A stack of two layers of electrons

Fermions with the Coulomb interaction fill parallel planes, each with density 1/(πr_s²) and a neutralizing background in that plane, with no tunnelling. In Hartree units, we bound the ground-state energy per particle, ε, for d = 20, 40 and 80.

Layer | Height z | Charge | r_s | Flavours | Mass
1 | 0 | −1 | 40 | 4 | 1
2 | d | −1 | 50 | 1 | 1

Bounds on ε are rounded outwards (lower ones down, upper ones up). Gaps and the trial's gain come from the printed numbers.

A layer with ν flavours has kinetic energy at least t = 1/(ν m r_s²), and its Fermi sea has the exchange energy −8/(3π√ν r_s). From above, each layer is independently a sea, a polarized sea or a crystal (a polarized determinant of Gaussians on a triangular lattice). Let x be its share of the particles.

Layer | Share x | t | Exchange | Best state | Kinetic | Potential
1 | 25/41 | 0.000156 | −0.0106 | crystal | 0.00205 | −0.02602
2 | 16/41 | 0.000400 | −0.0170 | crystal | 0.00131 | −0.02082
So Σxt = 0.00025 and ε ≤ −0.0222.

From below (Onsager, Lieb–Narnhofer), smear each charge of layer i, and its background, over a ball of radius Rᵢ, and let zᵢⱼ be the layers' distances. By Newton's theorem that can only lower repulsion. The smeared energy is positive, once the self-energies 3x/(5R) are added. A sheet's potential is −2πn|z|, so unsmearing the backgrounds costs xᵢ⟨|zᵢⱼ + h − h′| − zᵢⱼ⟩/r_s,j² for each ordered pair of layers, h and h′ being heights in their balls. Within a layer that's 18xR/(35r_s²). For hollow shells 3/5 and 18/35 become 1/2 and 2/3.

d = 20 | 1 | 2
R | 36 | 37
R/r_s | 0.90 | 0.74
self-energy | 0.01016 | 0.00633
own background | 0.00706 | 0.00297
The overlap 1–2 (36 + 37 > 20) costs 0.00244. So ε ≥ 0.00025 − 0.01649 − 0.01003 − 0.00244, which certifies −0.0288.

d = 40 | 1 | 2
R | 40 | 44
R/r_s | 1.0 | 0.88
self-energy | 0.00915 | 0.00532
own background | 0.00784 | 0.00353
The overlap 1–2 (40 + 44 > 40) costs 0.00066. So ε ≥ 0.00025 − 0.01447 − 0.01137 − 0.00066, which certifies −0.0263.

d = 80 | 1 | 2
R | 43 | 54
R/r_s | 1.1 | 1.1
self-energy | 0.00851 | 0.00434
own background | 0.00843 | 0.00434
The overlap 1–2 costs less than 0.00001. So ε ≥ 0.00025 − 0.01285 − 0.01277 − 0.00001, which certifies −0.0254.

ε ≥ | d = 20 | d = 40 | d = 80
equal shells | −0.0301 (R = 29) | −0.0274 (R = 33) | −0.0266 (R = 37)
unequal shells | −0.0301 | −0.0274 | −0.0264
unequal balls | −0.0288 | −0.0263 | −0.0254
best gap/0.0225, the trial's gain over Σxt | 29% | 18% | 14%